Local energies of the spin-1 XXZ bond-alternating chain with a field along x

Each cell n ∈ ℤ has spins aₙ and bₙ of length 1 (ħ = 1), and

H = Σₙ [aˣₙbˣₙ + aʸₙbʸₙ + 0.5 (aᶻₙbᶻₙ + bˣₙaˣₙ₊₁ + bʸₙaʸₙ₊₁) + 0.25 bᶻₙaᶻₙ₊₁ − 1.5 (aˣₙ + bˣₙ)].

Bound the ground-state energy per cell, e, by Barta's inequality with Jastrow functions.

Bounds are rounded outwards (lower ones down, upper ones up), but a fraction's decimal after ≈ is rounded to the nearest. Gaps come from the printed bounds.

No pattern of turns by π about z, repeating every one or two cells, makes all off-diagonal elements negative. So replace each by minus its size, which gives an energy e′ ≤ e. The gaps below include e − e′. The ground state is then nonnegative, so for any ψ > 0, e′ is an average of the local energy Hψ/ψ per cell over configurations, and at least its minimum. For spins of length s and z component m, put ψ = φ Π √binomial(2s, s + m). A step from m to m ± 1 then contributes s ∓ m in place of a square root. A pattern lists the sites in the order a₁, b₁, a₂, … and repeats. In patterns, +, 0 and − are m = 1, 0 and −1.

For φ = 1 the local energy is −2.25 on ++, −4.5 on +0, −6.75 on +−, −3.375 on +++0, −5.625 on +0+− and −5.25 on +−00, and a search of all patterns finds nothing lower than −6.75.

For φ = Πₙ u^((aᶻₙ)² + (bᶻₙ)²), lowering aᶻₙ and raising bᶻₙ multiplies φ by u^(−2aᶻₙ + 2bᶻₙ + 2); lowering bᶻₙ and raising aᶻₙ₊₁, by u^(−2bᶻₙ + 2aᶻₙ₊₁ + 2); lowering aᶻₙ, by u^(−2aᶻₙ + 1); lowering bᶻₙ, by u^(−2bᶻₙ + 1) (with the values before the move).

pattern | local energy | at u = 7/6
++ | 0.75 − 3u⁻¹ | −1.8214
+0 | −1.5 − 1.5(u⁻¹ + u) | −4.5357
+− | −0.75 − 3(u⁻² + u⁻¹) | −5.5255
00 | −3u − 1.5u² | −5.5417
+−00 | −0.75 − u⁻² − 1.5(u⁻¹ + u) − 0.5u² | −5.2010

Each piece of the local energy depends on at most two consecutive spins, so a configuration is a path through overlapping words, and the lowest is a cycle. The table shows a few, including the lowest from a search of them all, the pattern 00, so e ≥ −133/24 ≈ −5.5417.

For φ = Πₙ u^(aᶻₙbᶻₙ) v^(bᶻₙaᶻₙ₊₁), lowering aᶻₙ and raising bᶻₙ multiplies φ by u^(aᶻₙ − bᶻₙ − 1) v^(−bᶻₙ₋₁ + aᶻₙ₊₁); lowering bᶻₙ and raising aᶻₙ₊₁, by u^(−aᶻₙ + bᶻₙ₊₁) v^(bᶻₙ − aᶻₙ₊₁ − 1); lowering aᶻₙ, by u^(−bᶻₙ) v^(−bᶻₙ₋₁); lowering bᶻₙ, by u^(−aᶻₙ) v^(−aᶻₙ₊₁).

pattern | local energy | at u = 11/14, v = 10/11
++ | 0.75 − 3u⁻¹v⁻¹ | −3.4500
+0 | −1.5 − 0.75(u⁻¹v⁻¹ + uv) − v − 0.5u | −4.3877
+− | −0.75 − 3uv − 2uv² − u²v | −4.7528
00 | −3 − u⁻¹ − 0.5v⁻¹ | −4.8227
++−− | 0.25 − u⁻²v − 3u⁻¹v | −4.6937
+−00 | −0.25 − 0.25(u⁻¹v⁻² + u⁻¹v²) − 0.75(v⁻¹ + v) − 3u | −4.7619
+−−+ | −0.25 − 2uv⁻² − 3uv⁻¹ | −4.7443
+0−+0− | −1.25 − 0.5(u⁻¹v + uv⁻¹) − (4/3)v − (5/3)u | −4.7823

With words of four spins, the search finds no cycle below the pattern 00, so e ≥ −1061/220 ≈ −4.8227.

A matrix-product state of bond dimension 32 gives e ≤ −2.405. Each row below optimizes one factor for every product of z components of its type and of even degree. Distances count places in the order above. The factors printed above were simplified, so a row of the same type can do better. A gap is the distance to −2.405 as a fraction of |e| ≈ 2.405.

products | factors | e ≥ | gap | some lowest patterns | time
one site | 2 | −5.534 | 130% | 00, −+ | 0.01 s
pairs, distance ≤ 1 | 4 | −4.784 | 99% | 00, ++−−, +−−+ | 0.02 s
pairs, distance ≤ 2 | 6 | −4.711 | 96% | 00, −+, +−−+ | 0.03 s
pairs, distance ≤ 3 | 8 | −4.676 | 94% | 00, −+, ++00−− | 0.2 s
degree ≤ 4, distance ≤ 1 | 6 | −4.779 | 99% | 00, ++−−, +0−0 | 0.03 s
degree ≤ 4, distance ≤ 2 | 16 | −4.678 | 95% | 00, −+, ++−− | 0.07 s

So local energies and that state give −4.676 ≤ e ≤ −2.405. The lower bound comes from the optimized factors of the row “pairs, distance ≤ 3”, by a separate certificate that is not printed. For comparison, locally translation-invariant density matrices on four spins give e ≥ −2.425 (0.08 s), a gap of 0.020, which is 114 times narrower than the 2.271 of local energies. Altogether, with those density matrices, −2.425 ≤ e ≤ −2.405.